An expectation value from energy bounds for a linear rotor in an axial field

(a) A linear rotor has H = L² + V with V = 2 cos θ + cos²θ, in units of its rotational constant. E₀ is its lowest energy with L_z = 2. Enclose ⟨cos θ⟩₀, the average in the eigenstate of energy E₀.
(b) As in (a), with V = 2 cos θ + 16 cos²θ.

Bounds are rounded outwards (lower ones down, upper ones up). Gaps and percentages come from the rounded numbers as printed.

(a) Writing ψ = f(θ) sin²θ e^(2iϕ) turns H into −∇² + V on f, where ∇²f = f″ + 5f′ cot θ, with weight sin⁵θ, and V gains the constant 6. With c = cos θ ∈ [−1, 1] and the constant 6 included, V = c² + 2c + 6.

If H + λO ≥ e, then E₀ + λ⟨O⟩₀ ≥ e. With an upper bound on E₀, each sign of λ bounds ⟨O⟩₀ from one side. Here O = c. Take f = 1 − c/3 − c²/30, so that f′ = (c/15 + 1/3) sin θ. Averaging over the normalized measure, ⟨cⁿ⁺²⟩/⟨cⁿ⟩ = (n + 1)/(n + 7) and odd moments vanish, so ⟨c²⟩ = 1/7, ⟨c⁴⟩ = 1/21 and ⟨c⁶⟩ = 5/231. Then
  norm = ⟨c⁴/900 + c³/45 + 2c²/45 − 2c/3 + 1⟩ = 1/18900 + 2/315 + 1 = 19021/18900
  kinetic = ⟨−c⁴/225 − 2c³/45 − 8c²/75 + 2c/45 + 1/9⟩ = −1/4725 − 8/525 + 1/9 = 452/4725
  potential = ⟨c⁶/900 + 11c⁵/450 + 43c⁴/450 − 4c³/9 − c²/15 − 2c + 6⟩ = 1/41580 + 43/9450 − 1/105 + 6 = 59351/9900
and E₀ ≤ (452/4725 + 59351/9900)/(19021/18900) < 6.052. That decimal is used below.

For real W(θ), integrating ‖f′ + Wf‖² by parts gives H = A†A + U, with A = d/dθ + W and U = V + div W − W², where div W = W′ + 5W cot θ. As A†A ≥ 0, H ≥ inf U, and a number lies under U if the difference can be written with no negative term.

With λ = 1, V becomes c² + 3c + 6. For W = −(1/2) sin θ,
  div W = −3c and W² = 1/4 − c²/4
  U = 5c²/4 + 23/4
  U − 23/4 = 5c²/4 ≥ 0
so H + O ≥ 23/4 = 5.75. Hence ⟨O⟩₀ ≥ (23/4 − 6.052) = −151/500 = −0.302.

With λ = −1, V becomes c² + c + 6. For W = −(1/6) sin θ,
  div W = −c and W² = 1/36 − c²/36
  U = 37c²/36 + 215/36
  U − 215/36 = 37c²/36 ≥ 0
so H − O ≥ 215/36 > 5.972. Hence ⟨O⟩₀ ≤ (215/36 − 6.052)/(−1) = 359/4500 < 0.080.

So −0.302 ≤ ⟨cos θ⟩₀ ≤ 0.080, a gap of 104% of the observable's standard deviation (0.369). Numerically (uncertified) ⟨cos θ⟩₀ ≈ −0.0888. On the same scale the lower bound misses it by 58%, and the upper by 46%.

(b) With c = cos θ ∈ [−1, 1] and the constant 6 included, V = 16c² + 2c + 6.

Take f = 1 − c/6 − 2c²/3, so that f′ = (4c/3 + 1/6) sin θ. Averaging over the normalized measure, ⟨cⁿ⁺²⟩/⟨cⁿ⟩ = (n + 1)/(n + 7) and odd moments vanish, so ⟨c²⟩ = 1/7, ⟨c⁴⟩ = 1/21 and ⟨c⁶⟩ = 5/231. Then
  norm = ⟨4c⁴/9 + 2c³/9 − 47c²/36 − c/3 + 1⟩ = 4/189 − 47/252 + 1 = 631/756
  kinetic = ⟨−16c⁴/9 − 4c³/9 + 7c²/4 + 4c/9 + 1/36⟩ = −16/189 + 1/4 + 1/36 = 73/378
  potential = ⟨64c⁶/9 + 40c⁵/9 − 160c⁴/9 − 119c³/18 + 15c²/2 + 6⟩ = 320/2079 − 160/189 + 15/14 + 6 = 421/66
and E₀ ≤ (73/378 + 421/66)/(631/756) = 54652/6941 < 7.874. That decimal is used below.

With λ = 4, V becomes 16c² + 6c + 6. For W = (−28c/15 − 19/30) sin θ,
  div W = −196c²/15 − 19c/5 + 28/15 and W² = −784c⁴/225 − 532c³/225 + 37c²/12 + 532c/225 + 361/900
  U = 784c⁴/225 + 532c³/225 − 3c²/20 − 37c/225 + 6719/900
  U − 929/125 = (784/225)(c² + 19c/56 − 1/12)² + (4/135)(c + 11/20)² + 4/10125 ≥ 0
so H + 4O ≥ 929/125 = 7.432. Hence ⟨O⟩₀ ≥ (929/125 − 7.874)/4 = −221/2000 > −0.111.

With λ = −4, V becomes 16c² − 2c + 6. For W = (21/100 − 93c/50) sin θ,
  div W = −651c²/50 + 63c/50 + 93/50 and W² = −8649c⁴/2500 + 1953c³/2500 + 6831c²/2000 − 1953c/2500 + 441/10000
  U = 8649c⁴/2500 − 1953c³/2500 − 871c²/2000 + 103c/2500 + 78159/10000
  U − 779/100 = (c − 1/3)²[(8649/2500)(c + 41/186)² + 18/625] + (3c/1000 + 181/45000) ≥ 0
so H − 4O ≥ 779/100 = 7.79. Hence ⟨O⟩₀ ≤ (779/100 − 7.874)/(−4) = 21/1000 = 0.021.

So −0.111 ≤ ⟨cos θ⟩₀ ≤ 0.021, a gap of 42% of the observable's standard deviation (0.317). Numerically (uncertified) ⟨cos θ⟩₀ ≈ −0.0451. On the same scale the lower bound misses it by 21%, and the upper by 21%.